Lehmann's bounds on three ³B₂ levels of He₂H₃⁵⁺ (fan of three triangles, R = 1.5 bohr)

Two electrons move in the continuum around fixed nuclei: H(2), He(1), He(2) and H(3) follow each other at steps of 60° on a circle of radius R about H(1), where R = 1.5. In atomic units Ĥ = h₁ + h₂ + 1/r₁₂, with h = −∇²/2 − 1/r_H(1) − 1/r_H(2) − 2/r_He(1) − 2/r_He(2) − 1/r_H(3). Energies omit the nuclear repulsion, 2·1/1.5 + 4·2/1.5 + 4/1.5 + 2·2/2.598 + 1/3 ≈ 11.206. The point group is C2v, with H(1) at (0, 0, −0.74), H(2) at (0, 1.50, −0.74) and He(1) at (0, 0.75, 0.56) and the others placed by symmetry. In the sector ³B₂ (transforming like y), the levels are E₀ ≤ E₁ ≤ …, with each multiplet counted once. Enclose the lowest few together.

Energy bounds are rounded outwards (lower ones and ρ down, upper ones up), and certified gaps are rounded up. Heights above E₀ and their percentages come from the printed bounds.

The states of h below −1.16 are counted by the eigenvalues above 1 of its Birman–Schwinger kernel. Expanding that in 1925 Sturmians, with a bound on the rest, shows that eigenvalue number 29 is at most 0.977, so there are only 28: 12×a₁ + 7×b₂ + 6×b₁ + 3×a₂. Gaussian orbitals |i⟩ approximate those, and 4×a₁ + a₂ + b₂ + b₁ more allow for correlation. Bounds on their residuals prove h ≥ Σ eᵢ|i⟩⟨i| − 1.16(1 − P), where P projects on all 35. These are the main ones used below, with their radius about the centre of charge, their mean inverse distance from each kind of centre (which shows where they sit) and their e:

orbital | √⟨r²⟩ | ⟨1/r_H(1)⟩ | ⟨1/r_H(2)⟩ | ⟨1/r_He(1)⟩ | e
1a₁ | 1.04 | 0.83 | 0.56 | 1.33 | −5.472
1b₂ | 1.24 | 0.68 | 0.59 | 1.39 | −4.573
2a₁ | 1.34 | 1.27 | 0.67 | 0.78 | −3.812
2b₂ | 1.8 | 0.68 | 0.87 | 0.69 | −3.010
3a₁ | 1.9 | 0.75 | 0.74 | 0.65 | −2.887
4a₁ | 2.0 | 0.56 | 0.43 | 0.65 | −2.476
3b₂ | 2.5 | 0.46 | 0.43 | 0.57 | −2.118
4b₂ | 2.7 | 0.46 | 0.48 | 0.45 | −1.644

Without repulsion a configuration has its bare energy, the sum of its e. A state with an electron outside P is only known to lie above −5.472 − 1.16 = −6.632, a ceiling on every bound from these orbitals. Bazley's projection restores part of the repulsion: by Cauchy–Schwarz, 1/r₁₂ is at least the operator that is (Q r₁₂ Q)⁻¹ on a set Q of configurations and 0 elsewhere, so that replacement lowers every level.

Alone in Q, a configuration is lifted by 1/⟨r₁₂⟩, which is less than its true ⟨1/r₁₂⟩, while the others stay at their bare energies. The lowest few are:

sector | configuration | bare | ⟨r₁₂⟩ | bare + 1/⟨r₁₂⟩ | ⟨1/r₁₂⟩
³B₂ | 1a₁ 1b₂ | −5.472 − 4.573 = −10.045 | 1.735 | −9.47 | 0.649
³B₂ | 1a₁ 2b₂ | −5.472 − 3.010 = −8.482 | 2.038 | −7.99 | 0.570
³B₂ | 1b₂ 2a₁ | −4.573 − 3.812 = −8.385 | 1.805 | −7.83 | 0.633
³B₂ | 1a₁ 3b₂ | −5.472 − 2.118 = −7.590 | 2.453 | −7.18 | 0.488
³B₂ | 1b₂ 3a₁ | −4.573 − 2.887 = −7.460 | 2.236 | −7.01 | 0.563
³B₂ | 1a₁ 4b₂ | −5.472 − 1.644 = −7.116 | 2.827 | −6.76 | 0.424
³B₂ | 1b₂ 4a₁ | −4.573 − 2.476 = −7.049 | 2.154 | −6.58 | 0.543

That projection supplies a ρ ≤ Eₙ. Take the lowest n Ritz functions ψ of K correlated Gaussians, with upper bounds λ and residuals r = (Ĥ − λ)ψ. If their matrix of (Ĥ − x)(Ĥ − ρ) has k negative eigenvalues, then at least k levels lie between x and ρ, so Eₙ₋ₖ > x. That is Lehmann's bound. Even with half its kinetic energy, h is certified to stay above −8. So with T the electrons' kinetic energy and any s > 0, Ĥ + c ≥ (T + s)/2 for c = 16 + s/2. Dividing the product by Ĥ + c gives a weighted bound, in which (ρ + c)μ takes the place of ‖r‖² when x is near λ, for a certified μ ≥ 2⟨r|(T + s)⁻¹|r⟩. For comparison, "one by one" estimates the gap from applying that to single functions from the top down, each taking as its ρ the better of the result for the level above and Bazley's bound on it.

³B₂ has 16·8 (a₁⊗b₂) + 7·4 (b₁⊗a₂) = 156 configurations. With Q made from the lowest orbitals:

orbitals | size of Q | E₀ ≥ | E₁ ≥ | E₂ ≥ | E₃ ≥
2 | 1 | −9.469 | −8.482 | −8.385 | −7.590
3 | 2 | −9.469 | −8.482 | −7.830 | −7.590
6 | 6 | −9.449 | −7.987 | −7.817 | −7.590
9 | 11 | −9.448 | −7.986 | −7.808 | −7.590
13 | 23 | −9.440 | −7.980 | −7.796 | −7.177
28 | 102 | −9.435 | −7.968 | −7.788 | −7.160
31 | 123 | −9.427 | −7.964 | −7.784 | −7.156
35 | 156 | −9.423 | −7.963 | −7.777 | −7.146

Take n = 3, ρ = −7.146, s = 5 and c = 18.5. In brackets is each Ritz value's gap to its weighted lower bound, with both rounded outwards:

K | λ₀ | λ₁ | λ₂ | seconds
6 | −9.294 (2.495) | −7.744 (3.043) | −7.530 (2.633) | 0.4
12 | −9.362 (0.666) | −7.870 (1.795) | −7.645 (1.430) | 0.8
24 | −9.391 (0.101) | −7.910 (0.656) | −7.723 (0.684) | 1.8
48 | −9.398 (0.038) | −7.929 (0.147) | −7.745 (0.197) | 4.7
96 | −9.4018 (0.0063) | −7.933 (0.033) | −7.749 (0.043) | 15
192 | −9.40233 (0.00090) | −7.9346 (0.0050) | −7.7508 (0.0066) | 61

At K = 192, the certified gaps compare with the estimates from the matrix's diagonal alone:

level | ‖r‖²/(ρ − λ) | unweighted gap | μ(ρ + c)/(ρ − λ) | weighted gap | one by one
E₀ | 0.535/2.25633 ≈ 0.24 | 0.25 | 0.000176·11.354/2.25633 ≈ 0.00089 | 0.00090 | 0.0013
E₁ | 0.414/0.7886 ≈ 0.52 | 0.57 | 0.000342·11.354/0.7886 ≈ 0.0049 | 0.0050 | 0.021
E₂ | 0.447/0.6048 ≈ 0.74 | 0.69 | 0.000350·11.354/0.6048 ≈ 0.0066 | 0.0066 | 0.0066

level | leading configurations (uncertified) | best enclosure | height above E₀
E₀ | 1a₁ 1b₂ 99% | [−9.40323, −9.40233] | —
E₁ | 1a₁ 2b₂ 92%, 1b₂ 2a₁ 6% | [−7.9396, −7.9346] | [1.46273, 1.46863] (±0.20%)
E₂ | 1b₂ 2a₁ 92%, 1a₁ 2b₂ 6% | [−7.7574, −7.7508] | [1.64493, 1.65243] (±0.23%)